Magnetization steps of spins 1/2 on a Möbius ladder with 12 rungs

All 24 sites have spin s = 1/2. H = Σ J Sᵢ·Sⱼ over 36 bonds:
J = 2 on 1–13, 2–14, 3–15, 4–16, 5–17, 6–18, 7–19, 8–20, 9–21, 10–22, 11–23, 12–24
J = 1 on the path 1–2–…–24, 1–24
Bound the lowest energy E(S) of each total spin. With M the total Sᶻ, which M are provably the ground state's in H − hM?

Bounds on E(S) are rounded outwards (lower ones down, upper ones up), and the largest ε is rounded up. Gaps, steps and percentages come from the printed numbers.

The polarized state has E(12) = 24×0.25 + 12×0.5 = 12. A magnon Σ uᵢS⁻ᵢ lowers this by ε if εuᵢ = Σⱼ J sⱼ(uᵢ − uⱼ). Here Σⱼ J sⱼ is 2 on every site, which leads to ε(ε − 1/2)²(ε − 1)²(ε − 3/2)²(ε − 2)(ε² − 2ε + 1/4)²(ε² − 6ε + 17/2)²(ε⁴ − 12ε³ + 53ε² − 102ε + 1153/16)² = 0. The largest ε is the top root of ε⁴ − 12ε³ + 53ε² − 102ε + 1153/16, just under 3.966 (2-fold). Magnons are bosons whose hard cores and SᶻSᶻ repulsion (J > 0) only raise the energy, so E(12 − k) ≥ 12 − 3.966k, and ε is the saturation field.

For S = 6, split H − 2M into solvable pieces and their symmetry images, whose minima add up to a lower bound. S(A) sums the spins on the sites A, and a ⊗ b → c gives the sizes of two spins and of their sum. M′ is a piece's own M:
  S(1,12)·S(13,24) − M′ is least at 1 ⊗ 1 → 0: −2 − 1×0 = −2 [12 images]
Bonds in several pieces get their full J: 2×1 = 2 on 1–13 (and bonds equivalent by symmetry). The pieces' fields total 2×1 = 2 on every site. The sum is −12×2 = −24, so at M = S, E(S) ≥ −24 + 2S.

A moment bound minimizes ⟨H⟩ requiring only ⟨O†O⟩ ≥ 0 for spin polynomials O of a given degree (at degree 3, scalars and vectors on connected sites), and that S² acts as S(S+1) in the moments used. From degree 2 it also uses two facts about a sector's lowest state: ⟨[H, Sᵢ·Sⱼ×Sₖ]⟩ = 0, and ⟨[O, [H, O]]⟩ ≥ 0 for O = Σ c Sᵢ·Sⱼ. At S = 6 the sizes are 12 (<0.1 s), 774 (4 s) and 1458 (11 s) moments. Certified bounds on E(S), with the pieces retuned for each S:
S | multiplets | magnons ≥ | pieces ≥ | degree 1 ≥ | degree 2 ≥ | degree 3 ≥ | trial ≤
11 | 23 | 8.034 | 8.000 | −13.575 | 8.031 | 8.034 | 8.035
10 | 252 | 4.068 | 4.000 | −17.210 | 3.827 | 4.036 | 4.139
9 | 1748 | 0.102 | 0.000 | −20.515 | −0.055 | 0.192 | 0.391
8 | 8602 | −3.864 | −4.000 | −23.489 | −3.703 | −3.420 | −3.138
7 | 31,878 | −7.830 | −8.000 | −26.133 | −7.079 | −6.729 | −6.386
6 | 92,092 | −11.796 | −12.000 | −28.447 | −10.126 | −9.706 | −9.311
5 | 211,508 | −15.762 | −14.000 | −30.430 | −12.809 | −12.346 | −11.900
4 | 389,367 | −19.728 | −16.000 | −32.082 | −15.129 | −14.654 | −14.160
3 | 572,033 | −23.694 | −18.000 | −33.404 | −17.101 | −16.623 | −16.113
2 | 653,752 | −27.660 | −20.000 | −34.396 | −18.728 | −18.259 | −17.796
1 | 534,888 | −31.626 | −22.000 | −35.057 | −19.962 | −19.596 | −19.269
0 | 208,012 | −35.592 | −24.000 | −35.387 | −20.643 | −20.626 | −20.624

Relative to the spectrum's width, about 12 + 20.624 = 32.624, the worst gaps to the trial energies are 46% for magnons (at S = 0), 10% for pieces (at S = 0), 66% for degree 1 (at S = 11), 3.0% for degree 2 (at S = 3) and 1.6% for degree 3 (at S = 3).

M = S is lowest wherever its trial energy − hS is below the lower bound − hS′ of every other spin S′. That proves these steps below saturation:
  M = 0 between h = 0 and −19.596 + 20.624 = 1.028
This, at M = 0, spans 26% of the saturation field. The table leaves M = 1, 2, 3, 4, 5, 6, 7, 8, 9, 10 and 11 undecided.